Temple and Lehmann bounds for a sum of two powers in the s wave

In the continuum in three dimensions, H = −∇² + V(r) (ħ = 1, mass ½), with V(r) = √r − 0.2/√r. Bound the lowest level E with ℓ = 0, using N-term polynomials in r times r e^(−0.6r) or in r² times r e^(−0.125r²) as reduced radial functions. Errors are relative to the kinetic energy.

Bounds are rounded outwards (lower ones down, upper ones up), and Temple's parameter ρ is rounded down. Errors and the gap come from the printed numbers.

Temple's bound, E ≥ ⟨H⟩ − σ²/(ρ − ⟨H⟩) with σ² = ⟨H²⟩ − ⟨H⟩², follows from (H − E)(H − ρ) ≥ 0. It needs a ρ above ⟨H⟩ and no higher than the rest of this sector's spectrum. Interval arithmetic shows V ≥ 2.7478 − 0.00693504/sinh²(0.24r) − 1.96356096 sech²(0.24r). That Pöschl–Teller potential, a constant plus α²s(s − 1)/sinh²(αr) − α²b(b + 1) sech²(αr) with α = 0.24, s = 0.86 and b = 5.36, adds −α²(b − s − 2n)² to that constant for n nodes. It therefore has its second level at 2.7478 − (0.24·2.5)² ≈ 2.3878, so take ρ = 2.38. For reference, node counting gives 1.6858183 < E < 1.6858184, with a kinetic energy near 0.397. The tables give the N-term Ritz upper bound, that state's variance and Temple bound, and Lehmann's lower bound. Brackets give errors from the middle of the node count's interval.

For u = r e^(−0.6r), Hu/u = 1.2/r − 0.2/√r − 0.36 + √r. ⟨1/r⟩ = 3/5 = 0.6, ⟨1/√r⟩ = 3√30 √π/40 ≈ 0.7281097 and ⟨√r⟩ = 5√30 √π/32 ≈ 1.516895, so ⟨H⟩ ≈ 1.731273. The square is 1.44/r² − 0.48/r^(3/2) − 0.824/r + 2.544/√r − 0.2704 − 0.72√r + r, so ⟨H²⟩ ≈ 1.0368000 − 0.2795941 − 0.4944000 + 1.8523111 − 0.2704000 − 1.0921646 + 2.5000000 ≈ 3.2525524 and σ² ≈ 0.25525. Temple subtracts 0.25525/0.64873 ≈ 0.3935.
With u normalized and ru added, the matrices of 1, H and H² are S ≈ [[1, 2.5], [2.5, 8.33333]], H ≈ [[1.73127, 4.4209], [4.4209, 16.7062]] and G ≈ [[3.25255, 7.57965], [7.57965, 35.5557]]. From the unrounded entries, Ritz's equation is λ² − 4.33391λ + 4.50174 ≈ 0. Lehmann's bound, the best Temple bound in the span, is the root below ρ of det(G − ρH − λ(H − ρS)), here λ² − 11.4887λ + 16.1765 ≈ 0.
N | Ritz | its σ² | its Temple bound | Lehmann
1 | 1.7313 (11%) | 0.2552 | 1.337 (88%) | 1.337 (88%)
2 | 1.727 (10%) | 0.356 | 1.181 (127%) | 1.643 (11%)
3 | 1.701 (3.8%) | 0.0839 | 1.577 (27%) | 1.6799 (1.5%)
4 | 1.68752 (0.43%) | 0.00383 | 1.6819 (0.99%) | 1.6843 (0.38%)
6 | 1.68606 (0.061%) | 0.00458 | 1.6794 (1.6%) | 1.68498 (0.21%)
8 | 1.685834 (0.0039%) | 0.0000703 | 1.685732 (0.022%) | 1.685755 (0.016%)
At N = 8 (0.1 s), the Ritz state's innermost 1% of probability carries 32% of σ², and its outermost 1% carries 42%. The node count's ρ = 2.44 would take Lehmann's bound to 1.685787 (0.0079%).

For u = r e^(−0.125r²), Hu/u = −0.2/√r + 0.75 + √r − 0.0625r². ⟨1/√r⟩ ≈ 0.723205, ⟨√r⟩ ≈ 1.46661 and ⟨r²⟩ = 6, so ⟨H⟩ ≈ 1.69697. The square is 0.04/r − 0.3/√r + 0.1625 + 1.5√r + r + 0.025r^(3/2) − 0.09375r² − 0.125r^(5/2) + 0.00390625r⁴, so ⟨H²⟩ ≈ 0.022568 − 0.216961 + 0.162500 + 2.199917 + 2.256758 + 0.090401 − 0.562500 − 1.283285 + 0.234375 ≈ 2.90377 and σ² ≈ 0.02406. Temple subtracts 0.02406/0.6830 ≈ 0.03523.
Adding r²u gives S ≈ [[1, 6], [6, 60]], H ≈ [[1.69697, 10.2931], [10.2931, 122.92]] and G ≈ [[2.90377, 17.8989], [17.8989, 264.222]]. From the unrounded entries, Ritz's equation is λ² − 4.217566λ + 4.276860 ≈ 0. Lehmann's is λ² − 4.61935λ + 4.91508 ≈ 0.
N | Ritz | its σ² | its Temple bound | Lehmann
1 | 1.697 (2.8%) | 0.0241 | 1.661 (6.3%) | 1.661 (6.3%)
2 | 1.69635 (2.7%) | 0.02350 | 1.661 (6.3%) | 1.661 (6.3%)
3 | 1.6880 (0.55%) | 0.00971 | 1.673 (3.2%) | 1.6765 (2.3%)
4 | 1.6873 (0.37%) | 0.00751 | 1.6764 (2.4%) | 1.6772 (2.2%)
6 | 1.68627 (0.11%) | 0.00378 | 1.6808 (1.3%) | 1.6812 (1.2%)
8 | 1.68602 (0.051%) | 0.00233 | 1.6826 (0.81%) | 1.6828 (0.76%)
At N = 8 (0.1 s), the Ritz state's innermost 1% of probability carries 52% of σ², and its outermost 1% carries 5%.

With ρ = 2.38, the tables give at best 1.685755 ≤ E ≤ 1.685834, a gap of 0.020%.